Certified correlations of the spin-1 Heisenberg branched chain

Each cell n ∈ ℤ has spins aₙ, bₙ and cₙ of length 1 (ħ = 1), and

H = Σₙ [aₙ·cₙ + cₙ·aₙ₊₁ + 2 aₙ·bₙ].

Bound the mean of O = aₙ·cₙ, averaged over n, in every ground state, and then other correlations.

Bounds are rounded outwards (lower ones down, upper ones up). Widths come from the printed bounds.

The spectrum of O runs from −2 to 1. A matrix-product state of bond dimension χ = 48 has energy at most U = −5.4203 per cell. A ground state of H is a trial state for H + tΣₙO, so if that operator's energy is at least L(t), then t⟨O⟩ ≥ L(t) − U.

For t = 0.5, that operator is the sum of the translates of

K = 1.5 a₂·c₂ + c₁·a₂ + 2 a₂·b₂.

The lowest sectors of K begin at −4.323 for total spin 0, −5.081 for 1 and −6.1045 for 2. So ⟨O⟩ ≥ (−6.105 + 5.4203)/0.5 ≥ −1.370.

For t = −0.5, take

K = 0.5 a₂·c₂ + c₁·a₂ + 2 a₂·b₂.

The lowest sectors of K begin at −4.229 for total spin 0, −4.517 for 1 and −4.9784 for 2. So ⟨O⟩ ≤ (−4.979 + 5.4203)/(−0.5) ≤ −0.882.

Averaged over translations, any state's density matrix on the consecutive sites c₁, a₂, b₂, c₂, a₃, b₃, c₃ (written c₁…c₃) has equal marginals on its first and last four spins. Minimizing the energy over all such matrices, at round values of t picked with hindsight from the optimization below, gives:

t | L(t) | ⟨O⟩
−0.5 | −4.953 | ≤ −0.934
−0.2 | −5.2259 | ≤ −0.972
−0.1 | −5.3279 | ≤ −0.924
0.1 | −5.5455 | ≥ −1.252
0.2 | −5.6603 | ≥ −1.200
0.5 | −6.026 | ≥ −1.212

With t optimized for each side (in places only coarsely), and shown rounded, the interval closes as follows. Each row rests on separate certificates, which are not printed. Widths are fractions of the operator's spectral range.

best cluster tried of each length, by L(0) | L(0) | best t found (lower, upper) | ⟨O⟩ | width | time
c₁…c₂ | −5.486 | 0.6568, −0.457 | −1.362 to −0.884 | 16% | 0.3 s
b₁…c₂ | −5.485 | 0.665, −0.468 | −1.324 to −0.884 | 15% | 0.1 s
a₁…c₂ | −5.460 | 0.515, −0.37 | −1.285 to −0.928 | 12% | 0.3 s
c₁…c₃ | −5.435 | 0.278, −0.24 | −1.195 to −0.974 | 7.4% | 2 s

Without any U, c₁…c₃ allows −2 to 1; with U = −3.99999 (χ = 1), −1.845 to 0.646; with U = −5.204 (χ = 2), −1.470 to −0.576; with U = −5.4143 (χ = 4), −1.214 to −0.951.

The same method bounds other means. The last two columns, from the density matrix that gives L(0) and from the trial state, are uncertified.

operator | spectral range | proved on c₁…c₃ | width | at L(0) | trial state
aₙ·cₙ | 3 | −1.195 to −0.974 | 7.4% | −1.088 | −1.075
aₙ·bₙ | 3 | −1.693 to −1.559 | 4.5% | −1.629 | −1.635
(aₙ·bₙ)² | 3 | 2.798 to 3.134 | 11% | 2.970 | 2.983
bₙ·cₙ | 3 | 0.850 to 0.949 | 3.3% | 0.906 | 0.892
(bₙ·cₙ)² | 3 | 1 to 1.024 | 0.80% | 1.005 | 1.006
(cₙ·aₙ₊₁)² | 3 | 1.944 to 2.229 | 9.5% | 2.085 | 2.069
bₙ·aₙ₊₁ | 3 | −0.790 to −0.507 | 9.4% | −0.659 | −0.582
aₙ·aₙ₊₁ | 3 | 0.487 to 0.718 | 7.7% | 0.610 | 0.556
bₙ·bₙ₊₁ | 3 | 0.555 to 0.784 | 7.6% | 0.681 | 0.623

These averages over n have consequences. The spins aₙ and bₙ are entangled for at least some n, as −1.559 < −1, the limit for separable states.